Replacing the long-range repulsion in a nine-dot piece of the square lattice by a short-range lower bound

The dots, with one orbital each, lie on a square grid:

 1   2   3
 4   5   6
 7   8   9

The 12 nearest-neighbour bonds are 1–2–3, 4–5–6, 7–8–9, 1–4, 2–5, 3–6, 4–7, 5–8 and 6–9. The Hamiltonian is H = −t Σ hᵢⱼ + U Σ nᵢ↑nᵢ↓ + Σ Vᵢⱼnᵢnⱼ, where hᵢⱼ = Σσ (c†ᵢσ cⱼσ + h.c.) hops along a bond. Here t = 1 and U = 4, so energies are in units of t. The last sum has each pair of dots once. At r spacings apart, Vᵢⱼ is 2/r rounded to 0.01.

E₀ is the lowest energy of this finite extended Hubbard model with four electrons. How much of the repulsion can a short-range model keep, while staying below it as an operator?

Bounds are rounded outwards (lower ones down, upper ones up), and the uniform repulsion W is rounded down. Errors come from the printed numbers.

Up to one-body terms the repulsion is ½Σᵢⱼ Vᵢⱼnᵢnⱼ, with Vᵢᵢ = U. Its rows for inequivalent dots are:
dot 1: 4.00, 2.00, 1.00, 2.00, 1.41, 0.89, 1.00, 0.89, 0.71
dot 2: 2.00, 4.00, 2.00, 1.41, 2.00, 1.41, 0.89, 1.00, 0.89
dot 5: 1.41, 2.00, 1.41, 2.00, 4.00, 2.00, 1.41, 2.00, 1.41

Put xᵢ = nᵢ − ρᵢ, with ρ = (0.51, 0.42, 0.51, 0.42, 0.28, 0.42, 0.51, 0.42, 0.51) rounded from the symmetry-averaged density of H's numerical ground state, so that Σxᵢ = 0; all eigenvalues below are on such neutral vectors. If V − W is positive semidefinite on them, dropping ½x·(V − W)x can only lower the energy. This is Onsager's argument, and it leaves the repulsion W and a one-body potential. The simpler model's ground state, tried in the full H, also gives an upper bound. A uniform on-site W can be as large as V's least eigenvalue, 1.080, whose charge pattern is (0.23, −0.36, 0.23, −0.36, 0.53, −0.36, 0.23, −0.36, 0.23). With W = 1.08, the dropped term's mean in H's numerical ground state is spread over V's eigenvectors as follows.

eigenvalue v | ⟨x²⟩ along it | ½(v − 1.08)⟨x²⟩
1.080 | 0.4105 | 0.000
1.569 (2 modes together) | 0.9087 | 0.222
2.180 | 0.3067 | 0.169
2.379 | 0.2914 | 0.189
2.710 | 0.2614 | 0.213
4.721 (2 modes together) | 0.3247 | 0.591

A small semidefinite program then chooses, for each of two ranges, a W that is positive semidefinite on neutral vectors and makes that mean nearly least, and V − W ⪰ 0 is checked exactly after rounding. The table has one entry of each symmetry class where some W isn't 0.

dot or pair | V | W on-site | W up to one bond
1 | 4.00 | 2.34 | 2.70
2 | 4.00 | 0.39 | 2.17
5 | 4.00 | 1.30 | 2.11
1–2 | 2.00 | 0 | 0.62
2–5 | 2.00 | 0 | 0.36

Each interacting model's energy is certified by Cholesky factorization in every spin sector, in about 0.1 s. The best determinant found, which breaks spin symmetry with |n↑ − n↓| up to 0.46, gives 0.114, which is 0.228 above the last row's upper bound. Errors are measured from that bound, as shares of this correlation energy.

W | largest eigenvalue of V − W | dropped term's mean in H's state | Σ⟨nᵢ↑nᵢ↓⟩ in the simpler model | E₀ ≥ | E₀ ≤ | lower bound's error
none (Hartree) | 4.72 | 2.736 | degenerate | −3.122 | – | 1319%
uniform on-site | 3.64 | 1.384 | 0.24 | −1.631 | 0.055 | 665%
on-site | 3.56 | 1.055 | 0.24 | −1.304 | 0.059 | 522%
up to one bond | 1.41 | 0.301 | 0.18 | −0.430 | −0.099 | 139%
all of V | 0.00 | 0.000 | 0.16 | −0.115 | −0.114 | –

Cutting V off in the fluctuations x, while keeping the one-body potential, isn't safe. Taking U alone or U and the bonds' Vᵢⱼ as W leaves least eigenvalues of −2.92 and −2.12 in V − W, and gives energies of about 2.021 and 0.020, both above E₀.